Is there a bond in the 12nφ state of FH⁹⁺?

An electron in ℝ³ has H = −½Δ − 9/r_A − 1/r_B in atomic units, with A and B fixed R apart. In ξ = (r_A+r_B)/R and η = (r_B−r_A)/R, the level that becomes 12n in the united atom, 12nφ, has axial angular momentum m = 3, one node in ξ and 7 nodes in η. With its energy E(R), does W = E + 9/R have a well, or dip under its limit at infinite R?

Bounds are rounded outwards (lower ones down, upper ones up), with distances after "good to" rounded up. The percentage and the limit on t come from the printed numbers, and are rounded down.

The levels 5fφ, 6gφ, … differ only in η nodes and never cross. At large R the first 7 go to A's n = 5 to 11, so 12nφ ends at −9/32 on A, with n = 12 and parabolic numbers n₁ = 1, n₂ = 7. There W ≈ −9/32 + 8/R − 12/R² − 584/(9R³) (uncertified), which repels at long range through the charges 1 and 8 of the fragments.

With E = −2p²/R², 2r_Ar_B(H−E) is the sum of X = −∂(ξ²−1)∂ + 9/(ξ²−1) + p²(ξ²−1) − 10Rξ on ξ > 1 and Y = −∂(1−η²)∂ + 9/(1−η²) + p²(1−η²) − 8Rη on |η| < 1. X's second eigenvalue α and Y's eighth β grow with p and cancel at the level, so 12nφ lies above a trial energy exactly when α + β > 0 there. On Laguerre and Legendre series, X and Y are diagonal plus a sum of squares. Dropping the squares beyond a cut gives exact floors under α and β, and zeroing the coefficients beyond it gives ceilings. At R = 39, cuts at N Laguerre and L Legendre terms give:
N | L | W ≥ | W ≤ | above −9/32?
3 | 15 | −0.437 | −0.028 | undecided
3 | 17 | −0.311 | −0.049 | undecided
3 | 19 | −0.184 | −0.066 | yes
4 | 21 | −0.100 | −0.079 | yes
4 | 24 | −0.088 | −0.083 | yes
5 | 27 | −0.085 | −0.084 | yes

By the virial theorem the product RE falls as R grows, with slope −⟨−½Δ⟩. So a floor under E at R keeps W ≥ −9/32 inwards as far as (RE + 9)/(−9/32). From R = 120:
E(120) ≥ −0.291, so RW ≥ 120×(−0.291) + 9 = −25.92, good to 93.
E(93) ≥ −0.294, so RW ≥ 93×(−0.294) + 9 = −18.342, good to 66.
E(66) ≥ −0.3, so RW ≥ 66×(−0.3) + 9 = −10.8, good to 39.
E(39) ≥ −0.316, so RW ≥ 39×(−0.316) + 9 = −3.324, good to 12.
E(12) ≥ −0.357, so RW ≥ 12×(−0.357) + 9 = 4.716, which isn't negative.
These 5 steps (80 ms) prove W ≥ −9/32 for all R ≤ 120. They exclude neither a well above −9/32 nor one beyond 120. The 8/R alone would allow steps of 8/(9/32) ≈ 28.4; the first is 27, and the shortest but the last 27.

At R = 39, E ≤ −0.3150 lies at least 0.0337 under −9/32, which is at least 14.6% of the repulsion 9/39. Multiplying both charges by t and dividing R by t multiplies E by t² and the repulsion by t³, so 12nφ would dip under its limit for t < 0.146.